Raising a 2-RDM bound without knowing the answer: 10 electrons in 8 orbitals of triplet acetyl fluoride with its C2–O bond stretched to 2.30 Å

Triplet acetyl fluoride (C₂H₃FO, SMILES CC(=O)F, with its heavy atoms numbered from the left), with its C2–O bond stretched from 1.27 to 2.30 Å. Bond lengths in Å: C1–C2 1.57. We keep 10 electrons in 8 localized ROHF/6-31G orbitals of the triplet, and freeze the other 22. Filled in the mean field: 1 = s(O), 2 = σ(C1–C2), 3 = p(O), 4 = sp(C2). Half filled: 5 = p′(O), 6 = p′′(O). Empty: 7 = p(C2), 8 = σ*(C1–C2).

H = Σ h_pq E_pq + ½ Σ (pq|rs)(E_pq E_rs − δ_qr E_ps), where E_pq = a_p†a_q + b_p†b_q, and a and b annihilate up and down electrons. Our bounds are for this finite model, defined by these rounded integrals, with h_pq = h_qp, (pq|rs) = (qp|rs) = (rs|pq) and all others zero. Repulsion integrals under 8 were replaced by their mean field. All energies are in millihartree.
h11 = −5713, h22 = −3461, h33 = −5031, h44 = −3637, h55 = −5105, h66 = −5085, h77 = −3220, h88 = −2576, h12 = 1, h13 = 48, h14 = −55, h15 = −1, h16 = −140, h17 = −120, h23 = 9, h24 = −163, h25 = 3, h26 = 106, h27 = 69, h28 = 356, h34 = 18, h36 = −1, h37 = 127, h45 = 1, h46 = −331, h47 = 156, h48 = 42, h58 = −4, h67 = −178, h68 = 2, h78 = −14
(11|11) = 795, (11|22) = 198, (11|33) = 761, (11|44) = 271, (11|55) = 780, (11|66) = 765, (11|77) = 237, (11|88) = 195, (22|22) = 679, (22|33) = 199, (22|44) = 416, (22|55) = 197, (22|66) = 211, (22|77) = 480, (22|88) = 614, (33|33) = 786, (33|44) = 267, (33|55) = 724, (33|66) = 712, (33|77) = 237, (33|88) = 196, (44|44) = 659, (44|55) = 266, (44|66) = 299, (44|77) = 542, (44|88) = 427, (55|55) = 824, (55|66) = 729, (55|77) = 233, (55|88) = 194, (66|66) = 797, (66|77) = 256, (66|88) = 209, (77|77) = 596, (77|88) = 474, (88|88) = 602
(13|13) = 155, (15|15) = 159, (16|16) = 154, (24|24) = 17, (27|27) = 33, (28|28) = 156, (35|35) = 40, (36|36) = 39, (46|46) = 32, (47|47) = 79, (48|48) = 31, (56|56) = 40, (67|67) = 10, (78|78) = 30
(11|17) = 25, (11|26) = −21, (11|27) = −12, (11|28) = −20, (11|37) = −43, (11|46) = 88, (11|47) = −23, (11|67) = 51, (22|13) = −13, (22|16) = 22, (22|24) = 21, (22|26) = 13, (22|28) = −17, (22|37) = 17, (22|46) = −41, (22|48) = −45, (22|67) = −16, (22|68) = 9, (33|17) = 23, (33|26) = −19, (33|27) = −12, (33|28) = −20, (33|37) = −44, (33|46) = 80, (33|47) = −24, (33|67) = 47, (44|13) = −10, (44|16) = 43, (44|28) = −115, (44|37) = 17, (44|46) = −70, (44|47) = −11, (44|48) = 31, (44|67) = −16, (44|68) = −10, (55|17) = 25, (55|26) = −19, (55|27) = −11, (55|28) = −20, (55|37) = −40, (55|46) = 82, (55|47) = −22, (55|67) = 49, (66|16) = 9, (66|17) = 24, (66|26) = −21, (66|27) = −10, (66|28) = −26, (66|37) = −37, (66|46) = 88, (66|47) = −21, (66|67) = 53, (66|68) = −8, (77|13) = −17, (77|16) = 32, (77|24) = 21, (77|28) = −123, (77|37) = 22, (77|46) = −57, (77|47) = −11, (77|67) = −19, (88|13) = −12, (88|16) = 22, (88|24) = 11, (88|26) = 13, (88|37) = 17, (88|46) = −44, (88|48) = −32, (88|67) = −15
(13|17) = −12, (14|16) = 26, (16|17) = 12, (24|28) = −17, (24|48) = −18, (27|47) = 30, (27|78) = −30, (28|46) = 18, (28|48) = −11, (28|68) = 8, (37|46) = −9, (46|47) = −11, (46|67) = 13, (47|67) = −15, (47|78) = −24

We want a good lower bound on the energy E of the lowest triplet, and will compare with a trial state only at the end. The variational 2-RDM (two-electron reduced density matrix) lower bound, or bootstrap, is a semidefinite program. Its unknowns are the one- and two-body moments (expectation values), and it minimizes ⟨H⟩ under conditions that the true state meets. The moments that it finds, the minimizer, need not be those of any state. They can be taken real, and averaged over spin rotations. For an open shell, averaging over rotations makes the program smaller but the bound weaker. We start with the sum rules ⟨N⟩ = 10, ⟨E_pq N⟩ = 10⟨E_pq⟩ and ⟨S²⟩ = 2, and with ⟨O†O⟩ ≥ 0 for every O that removes two electrons (the P condition), adds two (Q) or moves one (G). At each step we try further conditions, going on to larger ones, up to a limit, if none gains much. We shortlist them by their results, and from that list keep the cheapest that gains at least two thirds as much as the best.

For orbital 1, say, α1 = a1†a1, β1 = b1†b1, α1′ = 1 − α1, n1 = E11, m1 = 2 − n1, q1 = n1 − 1, S1 is its spin, and s1 and d1 project on single and double occupation. Numbers are computed in floating point unless they are called proved. Proved bounds are rounded outwards. Unproved energies and gains can be off by 1 in their last digit, as we round them so that they add up. Working uses the printed numbers, an expectation value given without working uses the unrounded moments, and a 0 may be a small number rounded.

Step 1. P, Q and G give −26726.897. We show a few of the moments, rounded, in units of 10⁻⁴.
moment | meaning | minimizer
n7 | electrons in p(C2) | 2546
m4 | holes in sp(C2) | 2346
m3 | holes in p(O) | 1776
m4n7 | holes in sp(C2) times electrons in p(C2) | 2589
m3n7 | holes in p(O) times electrons in p(C2) | 1734
m3m4 | holes in p(O) times holes in sp(C2) | 1544
S5·S6 | spin correlation of p′(O) and p′′(O) | 2013
S4·S6 | spin correlation of sp(C2) and p′′(O) | −775
S3·S7 | spin correlation of p(O) and p(C2) | −764
E73E64 | electrons from p(O) to p(C2) and from sp(C2) to p′′(O) | 3413
E74² | a pair from sp(C2) to p(C2) | −2336
E82² | a pair from σ(C1–C2) to σ*(C1–C2) | −2174

Erdahl's T1 condition is ⟨O†O + OO†⟩ ≥ 0 for any sum O of products of three annihilators. The three-body terms cancel. T2 is like T1, but for products of a creator followed by two annihilators. The negative eigenvalues of the whole T1 matrix, over spin orbitals, add up to −4835 in those units, with most weight on products of the orbitals 467 (10%), 278 (10%), 347 (7%) and 268 (6%). Those of T2 add up to −20880, led by 6†47 (4%), 3†47 (3%), 4†28 (3%) and 4†47 (3%).

To find the numbered tests, we scan thousands of simple inequalities at the minimizer, and pick a few that it breaks, favouring short ones with a large estimated gain.

(1) This tests the amplitude for moving an electron from σ(C1–C2) to sp(C2) with the T2 operators u = b4†a2a8, v = b4†a4a8 and w = b8†a2a4, writing (u,v) for ⟨u†v + vu†⟩.
(u,u) = ⟨α2β4′α8 + α2′β4α8′⟩ = ⟨α2′ − α2′β4′ − α2′α8 + β4′α8⟩ = 236 − 90 − 149 + 74 = 71
(v,v) = ⟨α4β4′α8 + α4′β4α8′⟩ = ⟨α4′ − α4′β4′ − α4′α8 + β4′α8⟩ = 1173 − 258 − 80 + 74 = 909
(w,w) = ⟨α2α4β8′ + α2′α4′β8⟩ = ⟨1 − α2′ − α4′ − β8 + α2′α4′ + α2′β8 + α4′β8⟩ = 10000 − 236 − 1173 − 154 + 99 + 148 + 74 = 8758
(u,v) = ⟨−a4†a2 + a4†a2β4′ + a4†a2α8⟩ = −301 + (−51) + 13 = −339
(u,w) = ⟨−a8†b8†b4a4⟩ = 381
(v,w) = ⟨a8†b8†b4a2⟩ = 112
For O = 19u + 7v − w, (O,O) = 361(71) + 49(909) + 8758 + 266(−339) − 38(381) − 14(112) = −27290, which is impossible.

(2) While p′(O) holds one electron, the other orbitals have spin ½ or 3/2, to make 1 in all. Then S5·S = ½(S² + S5² − (S − S5)²) is 1 or −½. So S5·S ≤ s5.
⟨S5·S⟩ = ⟨¾ s5 + S1·S5 + S2·S5 + S3·S5 + S4·S5 + S5·S6 + S5·S7 + S5·S8⟩ = ¾(8930) + 1 + 50 + 172 + 221 + 2013 + 166 + 37 = 9357.5
⟨s5 − S5·S⟩ = 8930 − 9357.5 = −427.5, which is impossible.

T2′ extends T2 by letting each of its two squares add its own single annihilators, on any of the same orbitals, to O. Braces limit O to some orbitals. Three sets in braces give the orbitals for each of O's three factors. Doublet or quartet limits O to that spin. Three-positivity is ⟨O†O⟩ ≥ 0 for every O with terms of degree one and three, with the three-body moments as new unknowns.
A condition's cost is its number of Lagrange multipliers: one for an equation or inequality, and r(r + 1)/2 for each spin block with r rows, which makes 6304 for P, Q and G. Its least eigenvalue is that of its matrix at the current minimizer, in the moments' units, with a row for each distinct product of operators. Its gain is the rise in the bound when we add it and solve again. Higher moments are chosen to make the least eigenvalue as large as possible, even where kept conditions share them.
To search for good orbitals for a type of condition, we estimate the gains of many choices, solve with up to three of the most promising, and list the best. Other candidates may just take the orbitals of a numbered test. In all we solve with 12 conditions, and list 7.
condition | cost | least eigenvalue | gain
(1) alone | 1 | – | 0.792
(2) for every choice of orbitals | 8 | – | 0.357
T2′ on {2,4,8}†{2,4}{2,8} | 423 | −78 | 3.127
T2 on {2,3,4,6,7,8}†{7}{2,4,6} | 837 | −174 | 1.568
T1 on {2,4,6,7,8} | 875 | −121 | 5.458
quartet T2 on {2,4,7}†{2,4,7,8}{3,4,6,7,8} | 903 | −138 | 2.822
three-positivity on {2,4,8} | 1094 | −129 | 4.274
We keep T1 on {2,4,6,7,8}, and the bound rises to −26721.439.

Step 2. The unit is now 10⁻³. From here on we mostly pick moments that have changed a lot, or that a test below depends on.
moment | meaning | last minimizer | minimizer
m2 | holes in σ(C1–C2) | 47 | 42
n8 | electrons in σ*(C1–C2) | 31 | 25
q5 | excess electrons in p′(O) | 106 | 152
s5 | p′(O) singly occupied | 893 | 847
E73 | an electron from p(O) to p(C2) | 174 | 182

The negative eigenvalues of T1 add up to −381, led by 347 (12%), 467 (12%), 367 (8%) and 357 (7%). Those of T2 add up to −1495, led by 3†47 (5%), 6†47 (5%), 7†67 (4%) and 4†46 (3%).

(3) The spin of p′(O) can couple to σ*(C1–C2) only while that holds one electron, and S5·S8 is −¾ in a singlet and ¼ in a triplet. So S5·S8 ≤ ¼ s8.
⟨¼ s8 − S5·S8⟩ = ¼(2) − 5 = −4.5, which is impossible.

(4) This tests the amplitude for moving an electron from σ(C1–C2) to sp(C2) with the T2 operators u = b2†a2a4 and v = b4†a2a4.
(u,u) = ⟨α2β2′α4 + α2′β2α4′⟩ = ⟨β2′ − α2′β2′ + α2′α4′ − β2′α4′⟩ = 21 − 11 + 4 − 5 = 9
(v,v) = ⟨α2α4β4′ + α2′α4′β4⟩ = ⟨β4′ + α2′α4′ − α2′β4′ − α4′β4′⟩ = 105 + 4 − 5 − 21 = 83
(u,v) = ⟨−b4†b2 + b4†b2α2′ + b4†b2α4′⟩ = −29 + 1 + (−2) = −30
For O = 3u + v, (O,O) = 9(9) + 83 + 6(−30) = −16, which is impossible.

We can ask that a few orbitals have a positive reduced density matrix, with only the electron numbers and spins that the other orbitals can complete. Its higher moments are new unknowns, shared with any other condition on those orbitals. A triangle inequality says that the probabilities of an occupation pattern on three spin orbitals and of its opposite have a nonnegative sum. A density matrix has a row for each allowed state.
We solve with 18 conditions, and list 12. From a long list like this one we also drop some at random, but never the best of all.
condition | cost | least eigenvalue | gain
(4) with any coefficients | 3 | −1.5 | 0.140
density matrix of {2,4} | 15 | −0.38 | 0.142
density matrix of {5,8} | 15 | −2.4 | 0.037
quartet T2 on {3,4,6,7} | 300 | −18 | 1.064
quartet T1 on {2,3,4,5,6,7,8} | 630 | −12 | 0.918
T1 on {3,4,5,6,7} | 875 | −27 | 2.548
T1 on {4,7}{2,3,4,6}{3,4,5,7} | 885 | −27 | 2.288
all triangle inequalities | 1120 | −2.3 | 0.024
T2 on {3,4,7}†{3,4,6,7}{3,4,6,7} | 1347 | −30 | 1.552
T2′ on {3,4,6,7}†{3,6,7}{3,4,6,7} | 2646 | −40 | 2.011
T1 on {2,3,4,5,6,7} | 2695 | −29 | 3.006
quartet T2 on {2,3,4,6,7}†{2,4,6,7,8}{3,4,6,7,8} | 2850 | −19 | 2.206
We keep T1 on {3,4,5,6,7}, and the bound rises to −26718.891.

Step 3. The unit is now 10⁻⁴.
moment | meaning | last minimizer | minimizer
d8 | σ*(C1–C2) doubly occupied | 111 | 112
m3 | holes in p(O) | 2170 | 1374
S3·S7 | spin correlation of p(O) and p(C2) | −926 | −484
E82² | a pair from σ(C1–C2) to σ*(C1–C2) | −1939 | −1955
E73E46 | electrons from p(O) to p(C2) and from p′′(O) to sp(C2) | −473 | −82

The negative eigenvalues of T1 add up to −1429, led by 258 (11%), 238 (11%), 278 (10%) and 467 (8%). Those of T2 add up to −6948, led by 4†28 (4%), 2†27 (3%), 2†24 (3%) and 7†28 (3%).

(5) This tests the amplitude for moving an electron from p′(O) to σ*(C1–C2) with the T2′ operators u = b8†b5a8 and v = β3′a8.
(u,u) = ⟨β5α8β8′ + β5′α8′β8⟩ = ⟨β8 + β5α8 − β5β8 − α8β8⟩ = 124 + 49 − 82 − 112 = −21, which is already impossible
(v,v) = ⟨β3′α8 + β3′α8′⟩ = ⟨β3′⟩ = 687
(u,v) = ⟨b8†b5β3′⟩ = 21
For O = 17u − v, (O,O) = 289(−21) + 687 − 34(21) = −6096, which is impossible.

We solve with 13 conditions, and list 9.
condition | cost | least eigenvalue | gain
(5) alone | 1 | – | 0.027
T2′ on {3,8}†{8}{3,5} | 115 | −57 | 0.061
T2 on {2,4,8}†{2,8}{3,4,5,8} | 1266 | −57 | 0.556
T1 on {2,3,4,6,7,8} | 2695 | −72 | 1.207
quartet T2 on {2,3,4,6,7,8} | 4095 | −45 | 1.013
T1 on {2,6,7}{2,3,4,5,7,8}{3,4,5,6,7,8} | 4774 | −71 | 1.294
T1 on {2,3,4,5,6,7,8} | 6958 | −82 | 1.680
quartet T2 on {1,2,3,4,6,7,8} | 10878 | −46 | 1.075
T2 on {2,3,4,6,7,8}†{2,4,6,8}{4,6,7,8} | 11421 | −101 | 1.329
We keep T1 on {2,3,4,6,7,8}, and the bound rises to −26717.684.

Step 4.
moment | meaning | last minimizer | minimizer
n8 | electrons in σ*(C1–C2) | 249 | 237
q5 | excess electrons in p′(O) | 843 | 581
s5 | p′(O) singly occupied | 9151 | 9411
E74² | a pair from sp(C2) to p(C2) | −2289 | −2308
E43E76 | electrons from p(O) to sp(C2) and from p′′(O) to p(C2) | 172 | 33

The negative eigenvalues of T1 add up to −867, led by 258 (19%), 278 (18%), 268 (11%) and 248 (6%). Those of T2 add up to −4900, led by 2†27 (4%), 4†28 (4%), 2†24 (3%) and 2†25 (3%).

(6) This tests the amplitude for moving an electron from p′(O) to σ*(C1–C2) with the T2 operators u = b8†b5a8 and v = b8†a5b5.
(u,u) = ⟨β5α8β8′ + β5′α8′β8⟩ = ⟨β8 + β5α8 − β5β8 − α8β8⟩ = 118 + 40 − 70 − 108 = −20, which is already impossible
(v,v) = ⟨α5β5β8′ + α5′β5′β8⟩ = ⟨β8 + α5β5 − α5β8 − β5β8⟩ = 118 + 585 − 40 − 70 = 593
(u,v) = ⟨−a8†a5β5 + a8†a5β8⟩ = −36 + 0 = −36
For O = 11u + v, (O,O) = 121(−20) + 593 + 22(−36) = −2619, which is impossible.

We solve with 6 conditions, and list 5.
condition | cost | least eigenvalue | gain
(6) alone | 1 | – | 0.027
three-positivity on {2,4,7,8} | 5732 | −33 | 1.046
T1 on {2,3,4,5,6,7,8} | 6958 | −76 | 0.473
quartet T2 on {2,3,4,6,8}†{1,3,4,5,6,7,8}{2,3,4,5,6,7,8} | 9870 | −32 | 0.481
all of T1 | 15792 | −76 | 0.640
We keep three-positivity on {2,4,7,8}, and the bound rises to −26716.638.

Step 5.
moment | meaning | last minimizer | minimizer
n7 | electrons in p(C2) | 1771 | 1624
n8 | electrons in σ*(C1–C2) | 237 | 225
S3·S7 | spin correlation of p(O) and p(C2) | −360 | −304
E85 | an electron from p′(O) to σ*(C1–C2) | 178 | 291
E74² | a pair from sp(C2) to p(C2) | −2308 | −2385

The negative eigenvalues of T1 add up to −800, led by 258 (17%), 278 (16%), 268 (11%) and 248 (6%). Those of T2 add up to −4220, led by 2†27 (3%), 2†25 (3%), 6†47 (3%) and 8†58 (3%).

(7) This tests the amplitude for moving an electron from p′(O) to σ*(C1–C2) with the T2 operators u = b8†b5a8, v = b8†a5b5, w = a7†a6a8 and x = b7†b6a8.
(u,u) = ⟨β5α8β8′ + β5′α8′β8⟩ = ⟨β8 + β5α8 − β5β8 − α8β8⟩ = 113 + 47 − 61 − 101 = −2, which is already impossible
(v,v) = ⟨α5β5β8′ + α5′β5′β8⟩ = ⟨β8 + α5β5 − α5β8 − β5β8⟩ = 113 + 525 − 47 − 61 = 530
(w,w) = ⟨α6α7′α8 + α6′α7α8′⟩ = ⟨α7 − α6α7 + α6α8 − α7α8⟩ = 812 − 376 + 76 − 14 = 498
(x,x) = ⟨β6β7′α8 + β6′β7α8′⟩ = ⟨β7 − β6β7 + β6α8 − β7α8⟩ = 812 − 376 + 78 − 16 = 498
(u,v) = ⟨−a8†a5β5 + a8†a5β8⟩ = −54 + 0 = −54
(u,w) = ⟨a6†b8†b5a7⟩ = −48
(u,x) = ⟨−b6†b8†b7b5⟩ = −41
(v,w) = 0
(v,x) = 0
(w,x) = ⟨a6†b7†b6a7⟩ = 248
For O = 17u + 2v + w + x, (O,O) = 289(−2) + 4(530) + 498 + 498 + 68(−54) + 34(−48) + 34(−41) + 4(0) + 4(0) + 2(248) = −3664, which is impossible.

We solve with 8 conditions, and list 7.
condition | cost | least eigenvalue | gain
density matrix of {5,6,7,8} | 879 | −1.1 | 0.106
T2′ on {2,3,4,5,6,8}†{2,4,5}{4,5,8} | 5322 | −43 | 0.149
quartet T2 on {2,4,5,6,7}†{2,3,6,8}{1,3,4,5,6,7,8} | 6105 | −18 | 0.149
all of T1 | 15792 | −67 | 0.536
quartet T2 | 25200 | −29 | 0.357
T2′ on {2,4,5,6,7,8} | 30201 | −97 | 1.262
T2′ on {2,3,4,5,6,7,8}†{2,4,5,6}{2,3,4,5,6,7,8} | 51366 | −138 | 1.981
We keep T2′ on {2,3,4,5,6,7,8}†{2,4,5,6}{2,3,4,5,6,7,8}, and the bound rises to −26714.657.

Step 6.
moment | meaning | last minimizer | minimizer
S4·S5 | spin correlation of sp(C2) and p′(O) | 139 | 62
S4·S6 | spin correlation of sp(C2) and p′′(O) | −419 | −262
S6·S7 | spin correlation of p′′(O) and p(C2) | −372 | −274
E64E74 | electrons from sp(C2) to p′′(O) and from sp(C2) to p(C2) | −38 | 46
E74E76 | electrons from sp(C2) to p(C2) and from p′′(O) to p(C2) | 185 | 207

The negative eigenvalues of T2 add up to −175, led by 1†14 (7%), 1†12 (5%), 1†17 (5%) and 1†18 (4%).

We solve with 4 conditions, and list 3.
condition | cost | least eigenvalue | gain
three-positivity on {1,4,6,7} | 5732 | −5.4 | 0.104
T2 on {1,2,3,4,6,7,8}†{3,4,6,7}{1,2,3,6,7} | 28504 | −4.2 | 0.077
T2′ on {1,2,3,4,7,8}†{2,3,4,6,7}{1,2,3,6,7,8} | 46041 | −10 | 0.154
We keep three-positivity on {1,4,6,7}, and the bound rises to −26714.553.

We stop here, as the conditions' gains have become small next to their total so far.

How much is still missing? The bound has risen by 12.344, while the sum of T2's negative eigenvalues, in units of 10⁻⁴, has gone from −20880 to −119. But that sum can't see what T2 itself misses, so a small one doesn't mean a small gap. To know, we need an upper bound.
A configuration lists the number of electrons in each orbital. The upper bound comes from a trial state, here the lowest triplet eigenvector, at −26712.968. Its main configurations, with their weights rounded down, are 22221100 87.4%, 22211110 4.6%, 22111210 2.2%, 22201120 1.4%, 20221102 0.77%, 22211200 0.71%. So the gap was 13.929 and is now 1.585, with 89% of it closed.

These six additions cost 67275. Leaving out each addition in turn would lose 0.000, 0.053, 0.058, 0.302, 1.815 and 0.104. So T1 on {2,4,6,7,8} could now be dropped. For comparison, P, Q and G would leave 4.076 with all of T1 at a cost of 15792, or 0.836 with all of T2′ at a cost of 164856.

For the member of the multiplet with Sz = S, which S₊ annihilates, instead of the average over rotations, P, Q and G alone would cost 18200 and leave an energy gap of 5.794.

For the conditions that we kept, the Lagrange multipliers write H as a constant plus terms with nonnegative expectation values (a sum-of-squares certificate, too long to print). Rounding them and the trial state, checking in exact arithmetic and rounding the result outwards proves −26714.553 ≤ E ≤ −26712.967.
Evaluating the certificate in the trial state shows where the remaining gap is, rounded so as to add up: 0.050 in P, 0.123 in Q, 0.327 in G, 0.144 in T1 on {3,4,5,6,7}, 0.136 in T1 on {2,3,4,6,7,8}, 0.094 in three-positivity on {2,4,7,8}, 0.681 in T2′ on {2,3,4,5,6,7,8}†{2,4,5,6}{2,3,4,5,6,7,8} and 0.030 in three-positivity on {1,4,6,7}. The other condition has under 0.001.